A colour centre with 21 nuclei, in a field

An electron spin 1/2 has H = 300 Sᶻ + Σ A S·I (model values, MHz) with 6 × ¹³C (I = 1/2, A = 50), 3 × ¹³C (I = 1/2, A = 24), 6 × ¹³C (I = 1/2, A = 15), 3 × ¹³C (I = 1/2, A = 8), 2 × ¹³C (I = 1/2, A = 4) and 1 × ²⁹Si (I = 1/2, A = −60). Bound the lowest energy E at M = Sᶻ + Σ Iᶻ = −7, 0 and 5.

Bounds are rounded outwards (lower ones down, upper ones up), and the pieces' minima and the coefficients in Hψ/ψ are rounded down. Gains and percentages come from the printed bounds.

A star of bonds has no sign problem, so by Perron–Frobenius each group's total spin K is maximal in the lowest state, K = (3, 3/2, 3, 3/2, 1, 1/2). Give each a piece A S·K + βSᶻ − μm, with m = Sᶻ + Kᶻ. These sum to H − μM if Σβ = 300 + 5μ, and then E ≥ μM + the sum of their minima. Their lower Breit–Rabi levels are −A/4 − μm − ½√(A²(K+½)² + 2Aβm + β²), or AK/2 ± β/2 − μm in the stretched states m = ±(K+½). With μ = 0, β = (151, 70, 45, 23, 11, 0) gives E ≥ −163.477 − 57.391 − 48.906 − 18.978 − 8.089 − 15.000 = −311.841 at every M.

Barta's bound is E ≥ min Hψ/ψ for any ψ > 0, with the off-diagonal elements made negative. View a group as 2K qubits with n up, and take ψ = Π zⁿ. To the diagonal energy, flip-flops add −Σ|A|z(2K − n)/2 with the electron up, and −Σ|A|n/(2z) with it down.

M = −7. The basis state Sᶻ = −1/2, Kᶻ = (1, −3/2, −3, −3/2, −1, −1/2) gives E ≤ −(300 + 50×1 − 24×3/2 − 15×3 − 8×3/2 − 4×1 + 60×1/2)/2 = −141.5. With μ = −19 the minima are:
  A = 50, β = 146.2, at m = −3/2: −12.5 − 28.5 − ½√(175² − 21930 + 146.2²) ≥ −127.703
  A = 24, β = 52.4, at m = −1: −6 − 19 − ½√(48² − 2515.2 + 52.4²) ≥ −50.173
  A = 15, β = 55.3, at m = −5/2: −3.75 − 47.5 − ½√(52.5² − 4147.5 + 55.3²) ≥ −71.664
  A = 8, β = −3.8, at m = −2 (stretched): 6 + 1.9 − 38 ≥ −30.100
  A = 4, β = −14.5, at m = −3/2 (stretched): 2 + 7.25 − 28.5 ≥ −19.250
  A = −60, β = −30.6, at m = −1 (stretched): −15 + 15.3 − 19 ≥ −18.700
So E ≥ −127.703 − 50.173 − 71.664 − 30.100 − 19.250 − 18.700 + 133 = −184.59. With z = (1.37, 0.384, 0.21, 0.102, 1, 1), Hψ/ψ is at least:
  electron up, Σn = 3: −222.498 + 59.25n₁ + 16.608n₂ + 9.075n₃ + 4.408n₄ + 4n₅, least at (0, 0, 0, 0, 2, 1): −214.498
  electron down, Σn = 4: −41.5 − 43.249n₁ − 43.25n₂ − 43.215n₃ − 43.216n₄ − 4n₅, least at (1, 3, 0, 0, 0, 0): −214.499
So E ≥ −214.499 by Barta. Diagonalizing 146 states certifies [−175.658, −175.657], with ⟨Kᶻ⟩ ≈ (0.35, −1.22, −2.84, −1.48, −1.00, −0.45).

M = 0. The basis state Sᶻ = −1/2, Kᶻ = (3, 3/2, −1, −3/2, −1, −1/2) gives E ≤ −(300 + 50×3 + 24×3/2 − 15×1 − 8×3/2 − 4×1 + 60×1/2)/2 = −242.5. With μ = −8 the minima are:
  A = 50, β = 98.6, at m = 5/2: −12.5 + 20 − ½√(175² + 24650 + 98.6²) ≥ −119.973
  A = 24, β = 53, at m = 0: −6 − ½√(48² + 53²) ≥ −41.753
  A = 15, β = 109.3, at m = −3/2: −3.75 − 12 − ½√(52.5² − 4918.5 + 109.3²) ≥ −65.208
  A = 8, β = 16, at m = −2 (stretched): 6 − 8 − 16 ≥ −18.000
  A = 4, β = −2.6, at m = −3/2 (stretched): 2 + 1.3 − 12 ≥ −8.700
  A = −60, β = −14.3, at m = −1 (stretched): −15 + 7.15 − 8 ≥ −15.850
So E ≥ −119.973 − 41.753 − 65.208 − 18.000 − 8.700 − 15.850 = −269.484. With z = (2, 2, 2, 1, 1, 1), Hψ/ψ is at least:
  electron up, Σn = 10: −466.5 + 75n₁ + 36n₂ + 22.5n₃ + 8n₄ + 4n₅, least at (0, 0, 4, 3, 2, 1): −344.5
  electron down, Σn = 11: −41.5 − 37.5n₁ − 18n₂ − 11.25n₃ − 8n₄ − 4n₅, least at (6, 3, 2, 0, 0, 0): −343
So E ≥ −344.5 by Barta. Diagonalizing 1052 states certifies [−255.52, −255.51], with ⟨Kᶻ⟩ ≈ (2.75, 1.19, −0.58, −1.43, −0.99, −0.48).

M = 5. The basis state Sᶻ = −1/2, Kᶻ = (3, 3/2, 3, −1/2, −1, −1/2) gives E ≤ −(300 + 50×3 + 24×3/2 + 15×3 − 8×1/2 − 4×1 + 60×1/2)/2 = −276.5. With μ = −4.1 the minima are:
  A = 50, β = 133, at m = 5/2: −12.5 + 10.25 − ½√(175² + 33250 + 133²) ≥ −145.048
  A = 24, β = 64, at m = 1: −6 + 4.1 − ½√(48² + 3072 + 64²) ≥ −50.563
  A = 15, β = 49, at m = 3/2: −3.75 + 6.15 − ½√(52.5² + 2205 + 49²) ≥ −40.502
  A = 8, β = 37, at m = −1: −2 − 4.1 − ½√(16² − 592 + 37²) ≥ −22.171
  A = 4, β = 4, at m = −3/2 (stretched): 2 − 2 − 6.15 ≥ −6.150
  A = −60, β = −7.5, at m = −1 (stretched): −15 + 3.75 − 4.1 ≥ −15.350
So E ≥ −145.048 − 50.563 − 40.502 − 22.171 − 6.150 − 15.350 − 20.5 = −300.284. With z = (2.96, 7.26, 12.2, 23.8, 1, 1), Hψ/ψ is at least:
  electron up, Σn = 15: −1532.46 + 99n₁ + 99.12n₂ + 99n₃ + 99.2n₄ + 4n₅, least at (6, 0, 6, 0, 2, 1): −336.46
  electron down, Σn = 16: −41.5 − 33.446n₁ − 13.653n₂ − 8.115n₃ − 4.169n₄ − 4n₅, least at (6, 3, 6, 1, 0, 0): −335.994
So E ≥ −336.46 by Barta. Diagonalizing 410 states certifies [−285.501, −285.500], with ⟨Kᶻ⟩ ≈ (2.97, 1.49, 2.96, −0.45, −1.00, −0.49).

Each bound's distance from the upper end of E's enclosure, relative to that end's gain below the basis state. The last two bounds optimize a log ψ that is quadratic in the n's:
M | gain | pieces | Barta | quadratic, lower | quadratic, upper
−7 | 34.157 | 26% | 114% | −175.80 (0.42%) | −175.653 (0.012%)
0 | 13.01 | 107% | 684% | −260.56 (39%) | −255.31 (1.5%)
5 | 9 | 164% | 566% | −288.21 (30%) | −285.487 (0.14%)